Weighted Anderson clusters for the spin-(½, 1, 1, ½) Heisenberg dimer–plaquette chain

Each cell n ∈ ℤ has spins aₙ, bₙ, cₙ and dₙ of lengths ½, 1, 1 and ½ (ħ = 1), and

H = Σₙ [aₙ·bₙ + aₙ·cₙ + bₙ·dₙ + cₙ·dₙ + 0.5 bₙ·cₙ + 2 dₙ·aₙ₊₁].

Bound the ground-state energy per cell, e, by sharing each coupling among its copies in a finite cluster, equally and then optimally.

Gaps come from the printed, rounded bounds.

If the translates of K add up to H, then e is at least K's lowest level. All bounds are verified and rounded outwards. On the consecutive sites a₁, b₁, c₁, d₁, a₂, b₂ (written a₁…b₂), equal shares give

K = (1/2) (a₁·b₁ + a₂·b₂ + b₁·c₁) + a₁·c₁ + b₁·d₁ + c₁·d₁ + 2 d₁·a₂.

The sectors of K begin at −3.414 for total spin ½ (13 multiplets), −3.163 for 3/2 (17), −2.711 for 5/2 (12), −0.813 for 7/2 (5) and 3 for 9/2 (1). So e ≥ −3.414.

The lowest multiplet has ⟨a₁·b₁⟩ = 0.05 and ⟨a₂·b₂⟩ = −0.62. To first order, moving part of a positive coupling to a copy with a higher mean raises the level. Optimizing and rounding gives

K = a₁·b₁ + a₁·c₁ + b₁·d₁ + c₁·d₁ + 0.5 b₁·c₁ + 2 d₁·a₂.

The sectors of K begin at −3.247 for total spin ½, −3.247 for 3/2, −3.166 for 5/2, −0.802 for 7/2 and 3 for 9/2. The lowest is a root of λ³ + 5λ² + 6λ + 1. So e ≥ −3.247. These shares leave b₂ out altogether. This cluster's −3.246 in the table below uses the shares before rounding.

Matrix-product states of bond dimension χ give e ≤ −2.712 (χ = 2), −2.890 (χ = 4), −2.904 (χ = 8), −2.909 (χ = 16) and −2.910 (χ = 48). For 10 of the 22 clusters tried, picked by their results, the table has the lower bound with equal shares, that level's total spin, and the bound with optimized shares. A gap is the distance to −2.910 as a fraction of |e| ≈ 2.910.

cluster | spins | states | equal shares | total spin | gap | optimized | gap | time
a₁…a₂ | 5 | 72 | −3.247 | ½ | 12% | −3.247 | 12% | 0.02 s
d₁…a₃ | 6 | 144 | −2.977 | 2 | 2.3% | −2.977 | 2.3% | 0.03 s
a₁…b₂ | 6 | 216 | −3.414 | ½ | 17% | −3.246 | 12% | 0.04 s
c₁…d₂ | 6 | 216 | −3.414 | ½ | 17% | −3.246 | 12% | 0.04 s
b₁…c₂ | 6 | 324 | −3 | degenerate | 3.1% | −3 | 3.1% | 0.02 s
a₁…c₂ | 7 | 648 | −3.279 | ½ | 13% | −2.977 | 2.3% | 0.05 s
a₁…d₂ | 8 | 1296 | −3.233 | 0 | 11% | −2.977 | 2.3% | 0.09 s
a₁…a₃ | 9 | 2592 | −3.096 | ½ | 6.4% | −2.962 | 1.8% | 0.3 s
b₁…c₃ | 10 | 11664 | −3.113 | 0 | 7.0% | −2.930 | 0.69% | 0.9 s
c₁…a₄ | 11 | 15552 | −3.119 | 1 | 7.2% | −2.952 | 1.4% | 2 s

So −2.930 ≤ e ≤ −2.910. The lower bound comes from the row b₁…c₃, whose shares are listed below. The cluster a₁…b₂, which cuts d₀·a₁ on the left and a₂·c₂, b₂·d₂, b₂·c₂ on the right, leaves an optimized gap of 0.336, which is 5.0 times the 0.067 of d₁…a₃, which cuts b₁·d₁, c₁·d₁ on the left and a₃·b₃, a₃·c₃ on the right. On a₁…a₃ optimizing gains 0.134. With the rest kept equal, reweighting aₙ·bₙ, aₙ·cₙ, bₙ·dₙ and cₙ·dₙ alone recovers 37% of the unrounded gain; bₙ·cₙ alone, 16%; dₙ·aₙ₊₁ alone, 45% (separate gains need not add up).

On b₁…c₃, the rounded shares below, listed from left to right, prove e ≥ −2.930. At the optimum, some state of the lowest level gives all copies of a term one mean. The means are uncertified.

term | copies' means at equal shares | new shares | common mean at the optimum | trial state
aₙ·bₙ | −0.67, −0.44 | 0.57, 0.43 | −0.692 | −0.690
aₙ·cₙ | −0.67, −0.44 | 0.57, 0.43 | −0.692 | −0.690
bₙ·dₙ | −0.44, −0.67 | 0.43, 0.57 | −0.692 | −0.690
cₙ·dₙ | −0.44, −0.67 | 0.43, 0.57 | −0.692 | −0.690
bₙ·cₙ | −1.00, 1.00, −1.00 | 0.1, 0.3, 0.1 | 1.000 | 1.000
dₙ·aₙ₊₁ | −0.36, −0.36 | 1, 1 | −0.332 | −0.326

Periodic rings have the uncertified energies per cell −2.9762 for 2 cells (below [−2.930, −2.910]) and −2.8696 for 3 (above).

With coupling J on dₙ·aₙ₊₁, the cluster a₁…b₂ has these rounded best shares. The upper bounds use χ ≤ 16.

J | equal-share bound | shares of aₙ·bₙ | e ≥ | e ≤
0.5 | −2.875 | 1, 0 | −2.589 | −2.557
1 | −2.982 | 1, 0 | −2.733 | −2.644
3 | −4.020 | 0.9, 0.1 | −3.904 | −3.379
4 | −4.697 | 0.75, 0.25 | −4.610 | −3.99999